Local-energy lower bounds in the S sector of (K⁻, μ⁻, K⁺)

Particle 1 is a kaon of mass 4.672, 2 is a muon of mass 1, and 3 is a kaon of mass 4.672, idealized as nonrelativistic point charges in continuous space. With ħ, e and the muon's mass set to 1,
H = p₁²/9.344 + p₂²/2 + p₃²/9.344 − 1/r₁ − 1/r₂ + 1/r₁₂,
where r₁ and r₂ are measured from particle 3 and p₃ = −p₁ − p₂.
The S sector has L = 0 and even parity. Its continuum starts at E∞ = −1.168, the 1s energy of (K⁻, K⁺), whose reduced mass is 2.336. Bound the bottom E₁ of its spectrum from below without knowing any higher level, with gaps relative to |E∞|.

Bounds are rounded outwards (lower ones down, upper ones up). Gaps come from the printed numbers, as does the final percentage, which is rounded up.

Barta's inequality. Take φ = exp(−S), which needn't be normalizable. Writing ψ = φf gives ⟨H⟩ = ∫ |φ|² Σᵢ|∇ᵢf|²/(2mᵢ) + ⟨Hφ/φ⟩, so E₁ is at least the infimum of the local energy Hφ/φ = V + Σᵢ(ΔᵢS − |∇ᵢS|²)/(2mᵢ). The poles of the potential V cancel if S's slope in each distance is exactly that pair's reduced mass times its attraction, here 2.336 × 1, (584/709) × 1 and −(584/709) × 1. That gives S₀ ≈ 2.336r₁ + 0.823695r₂ − 0.823695r₁₂ and, with θᵢ the angle at particle i,
Hφ/φ ≈ −1.9917 + 0.4118 cos θ₁ + 0.6785 cos θ₂ − 0.4118 cos θ₃.
This is least on a straight line, since a stationary triangle would need all three cosines' coefficients to share a strict sign. With particle 1, 2 or 3 in the middle it is −2.1368, −2.6702 or −0.4896, so E₁ ≥ −2.68. Dropping the repulsion and p₃² gives −2.836, which is worse. From above, 126 Hylleraas terms reach only −1.1679425, so the bound is E₁ ≤ E∞ ≤ −1.1680000.

Cubic corrections. Take S = S₀ + P/(ℓ² + r₁² + r₂²) with ℓ = 2, where the cubic P leaves those slopes unchanged wherever two particles meet. Hφ/φ is concave in P, so the best P solves a convex problem. Its terms were dropped one at a time, always the one least missed on a sample of triangles. The table admits them in the reverse order, and gives the best bound so far:
term added | E₁ ≥ | gap/|E∞|
r₁₂² | −2.68 | 1.3
r₂(r₁² − r₁₂²) | −2.68 | 1.3
r₁³ | −2.4 | 1.1
r₂³ | −1.873 | 0.60
r₁(r₂² − r₁₂²) | −1.725 | 0.48
r₁₂³ | −1.653 | 0.42
[r₁r₂(r₁ + r₂ − r₁₂) + r₁₂(r₁² + r₂²)/2] | −1.465 | 0.25
r₁₂(r₁² − r₂²) | −1.451 | 0.24
r₁² | −1.436 | 0.23
r₂² | −1.419 | 0.21
With all the terms, ℓ = 0.3 gives −1.576, ℓ = 0.7 gives −1.478 and ℓ = 6 gives −1.672.

Certificates. Clearing denominators turns Hφ/φ − E into a polynomial of degree 11, and its Bernstein coefficients are checked to be nonnegative on boxes of size and shape that cover all triangles, however large. With P's coefficients rounded, which can cost a little,
P = 1.2r₁₂² − r₁³ − 0.51r₂³ − 0.51r₂(r₁² − r₁₂²) proves E₁ ≥ −1.886;
P = 1.2r₁₂² − 0.26r₁³ − 0.37r₂³ − 0.22r₁(r₂² − r₁₂²) − 0.33r₂(r₁² − r₁₂²) proves E₁ ≥ −1.731;
P = 0.674r₁² + 1.31r₁₂² − 1.25r₁³ − 0.892r₂³ − 0.715r₁₂³ − 1.12r₁(r₂² − r₁₂²) − 1.02r₂(r₁² − r₁₂²) − 0.269r₁₂(r₁² − r₂²) + 1.07[r₁r₂(r₁ + r₂ − r₁₂) + r₁₂(r₁² + r₂²)/2] proves E₁ ≥ −1.449. On a few triangles, the local energy of S₀ compares as follows with that for the last P, whose three parts use the unrounded slopes:
r₁, r₂, r₁₂ | Hφ/φ for S₀ | S's three slopes | V | terms linear in S | quadratic term | Hφ/φ
0.7, 1.4, 1.4 | −1.40 | 2.18, 0.414, 0.155 | −1.43 | 1.65 | −1.26 | −1.04
0.7, 3.5, 2.8 | −2.14 | 2.17, −0.119, 0.506 | −1.36 | 1.41 | −0.82 | −0.77
0.7, 3.5, 4.2 | −0.49 | 2.40, 0.173, 0.198 | −1.48 | 1.48 | −1.32 | −1.32
1.4, 0.7, 0.7 | −2.67 | 1.65, 0.690, −0.228 | −0.714 | 1.335 | −1.223 | −0.602
1.4, 2.1, 2.8 | −1.01 | 1.85, 0.329, 0.354 | −0.83 | 0.54 | −1.04 | −1.33
2.1, 2.8, 3.5 | −1.20 | 1.55, 0.236, 0.440 | −0.55 | 0.27 | −0.83 | −1.11
3.5, 1.4, 2.8 | −2.09 | 0.884, 0.852, 0.278 | −0.643 | 0.896 | −0.734 | −0.481
4.2, 5.6, 7 | −1.20 | 1.38, 0.259, 0.380 | −0.274 | 0.086 | −0.682 | −0.870

What holds the cubic bound down at ℓ = 2. The dual optimum (uncertified) is a distribution over the triangles where Hφ/φ is least. Each row merges nearby triangles and shows the heaviest:
weight | r₁, r₂, r₁₂
52% | 0.97, 2.42, 3.01
19% | ≈ 0, 1.97, 1.97 (flat)
13% | infinitely large, as 1.00 : 1.00 : ≈ 0 (flat)
10% | 0.465, 0.465, ≈ 0 (flat)
5% | infinitely large, as 1.00 : ≈ 0 : 1.00 (flat)
1% | 1.02, ≈ 0, 1.02 (flat)
< 1% | all others

Higher degrees. Take S = S₀ + P/(ℓ² + r₁² + r₂²)ⁿ, with P of degree 2n + 1 and ℓ from a coarse scan:
n | coefficients | ℓ | E₁ ≥ | gap/|E∞| | seconds
1 | 10 | 2 | −1.419 | 0.21 | 1
2 | 40 | 2 | −1.16924 | 0.0011 | 20
3 | 98 | 1 | −1.1680118 | 1.0e-5 | 60
At n = 3 the search stopped at its tolerance, 1e-5 of the energy.
So −1.1680118 ≤ E₁ ≤ −1.1680000. That doesn't decide whether the μ⁻ binds, but any binding is under 0.0011% of |E∞|.